Certifying the spin gap of an acyclic C₁₁H₁₃ non-Kekulé triradical in the Hubbard model

The molecule is C₁₁H₁₃, with the SMILES [CH2]C(=C)C=C(C=C)C=C([CH2])[CH2]. Its 11 carbons, numbered in that order, have one π orbital each, and the 10 bonds are 1–2–3, 4–5–6–7, 8–9–10, 2–4, 5–8 and 9–11. The Hamiltonian is H = −t Σ hᵢⱼ + U Σ nᵢ↑nᵢ↓, where hᵢⱼ = Σσ (c†ᵢσ cⱼσ + h.c.) hops along a bond. Here t = 1 and U = 1.5, so energies are in units of t.

For 11 π electrons in this finite lattice model, E(S) is the lowest energy with total spin S. Which spin lies lowest, and by how much?

Bounds are rounded outwards (lower ones down, upper ones up). Gaps and ratios come from the rounded numbers.

The Hückel levels are ±2.136, ±1.732, ±1.414, ±0.662 and 0 (three times), so 11 free electrons leave an open shell, with three in the three orbitals at 0. That level is spanned by |1⟩ − |3⟩, |1⟩ − |4⟩ + |8⟩ − |10⟩ and |1⟩ − |4⟩ + |8⟩ − |11⟩. Atoms 1, 3, 4, 6, 8, 10 and 11 form one sublattice, against four in the other, so Lieb's theorem gives S = 3/2, but not the size of the gap. The table has the first four of the six possible spins.

S | multiplets | free electrons | E(S) ≤ (Lanczos vector)
1/2 | 104,544 | −11.89 | −8.740
3/2 | 81,675 | −11.89 | −8.804
5/2 | 24,200 | −10.56 | −7.878
7/2 | 2,904 | −7.74 | −5.715

The trial states suggest Δ = E(1/2) − E(3/2) ≈ 0.064, but a positive lower bound on Δ needs a lower bound on E(1/2) above −8.804. We minimize ⟨H⟩ over moments for which ⟨A†B⟩ is a positive semidefinite matrix, and verify the dual solution in interval arithmetic. The sector enters as ⟨A†Z⟩ = 0 for Z = Σnᵢ − 11 and the total Sᶻ − S and S⁺, which annihilate a multiplet's top state. Moments are averaged over particle–hole conjugation and the eight permutations of the atoms that preserve H. Rung 0 draws A and B from 1, cᵢσ, nᵢ, nᵢ↑nᵢ↓, cᵢ↑cᵢ↓ and the spins Sᵢ, and each later rung adds a family, all together with adjoints, spin-rotated images and i ↔ j.

rung | added | moments | seconds | E(1/2) ≥ | E(3/2) ≥ | Δ ≥ | Δ ≤
0 | – | 184 and 184 | 0.2 | −11.889 | −11.889 | −3.085 | 3.149
1 | nᵢ↓cᵢ↑ on the 11 atoms | 246 and 246 | 0.2 | −9.303 | −9.009 | −0.499 | 0.269
2 | Sᶻᵢcⱼ↑ + S⁻ᵢcⱼ↓ on the 10 bonds | 436 and 436 | 0.5 | −8.964 | −8.885 | −0.160 | 0.145
3 | Sᶻᵢcₖ↑ + S⁻ᵢcₖ↓ on the 12 pairs i, k two bonds apart | 778 and 778 | 2.2 | −8.869 | −8.850 | −0.065 | 0.110
4 | nᵢcⱼ↑ on the 10 bonds | 1140 and 1140 | 5.2 | −8.865 | −8.843 | −0.061 | 0.103
5 | c†ᵢσ cⱼσ′ and cᵢσ cⱼσ′ on the 10 bonds | 1345 and 1345 | 8.8 | −8.863 | −8.842 | −0.059 | 0.102
6 | c†ⱼ↓cᵢ↑cᵢ↓ on the 10 bonds | 1771 and 1771 | 14 | −8.849 | −8.828 | −0.045 | 0.088
7 | the spin-½ parts of c†cc, one factor per atom, on the 12 connected triples | 3634 and 3634 | 106 | −8.820 | −8.813 | −0.016 | 0.073

No rung proves Δ > 0: the last leaves 0.080 between the bounds on E(1/2), which is 1.3 times the expected gap. The differences of each rung's two lower bounds, −0.294, −0.079, −0.019, −0.022, −0.021, −0.021 and −0.007 from rung 1 on, are only estimates, and rungs 1, 2, 3, 4, 5, 6 and 7 have the sign opposite to the trial states'.

Fixing Sᶻ = 1/2 alone could never prove this order, since the quartet has such a component too. At rung 6 the bound with no condition on the spin is −8.870, against −8.849 for S = 1/2.

Some uncertified moments at rung 7, beside the symmetry-averaged trial states', are:

moment | S = 1/2, optimum | S = 1/2, trial | S = 3/2, optimum | S = 3/2, trial
⟨Sᶻ₁⟩ | 0.091 | 0.051 | 0.325 | 0.326
⟨Sᶻ₂⟩ | −0.022 | −0.022 | −0.063 | −0.064
⟨Sᶻ₄⟩ | 0.107 | 0.197 | 0.196 | 0.199
⟨Sᶻ₅⟩ | −0.026 | −0.040 | −0.051 | −0.054
⟨Sᶻ₆⟩ | 0.009 | 0.013 | 0.018 | 0.018
⟨Sᶻ₇⟩ | −0.019 | −0.027 | −0.033 | −0.038
⟨h₁₂⟩ | 1.161 | 1.189 | 1.175 | 1.177
⟨h₂₄⟩ | 0.963 | 0.897 | 0.937 | 0.934
⟨h₄₅⟩ | 1.169 | 1.172 | 1.175 | 1.179
⟨h₅₆⟩ | 0.806 | 0.794 | 0.797 | 0.788
⟨h₆₇⟩ | 1.710 | 1.718 | 1.713 | 1.722
electrons per orbital at −1.414 | 1.959 | 1.955 | 1.959 | 1.958
electrons per orbital at −0.662 | 1.914 | 1.905 | 1.910 | 1.917
electrons per orbital at 0.000 | 1.000 | 1.000 | 1.000 | 1.000
electrons per orbital at 0.662 | 0.086 | 0.095 | 0.090 | 0.083
electrons per orbital at 1.414 | 0.041 | 0.045 | 0.041 | 0.042

For other values of U the first rungs give these lower bounds on Δ.

U | E(3/2) ≤ | E(1/2) ≤ | difference | rung 1 | rung 2 | rung 3 | rung 4 | rung 5 | rung 6
1 | −9.733 | −9.680 | 0.053 | −0.339 | −0.105 | −0.039 | −0.036 | −0.034 | −0.026
2 | −7.972 | −7.902 | 0.070 | −0.644 | −0.213 | −0.091 | −0.085 | −0.084 | −0.065
4 | −5.511 | −5.441 | 0.070 | −1.007 | −0.347 | −0.144 | −0.136 | −0.135 | −0.103
8 | −3.171 | −3.125 | 0.046 | −1.023 | −0.321 | −0.106 | −0.100 | −0.099 | −0.067
16 | −1.654 | −1.629 | 0.025 | −0.693 | −0.187 | −0.041 | −0.038 | −0.038 | −0.022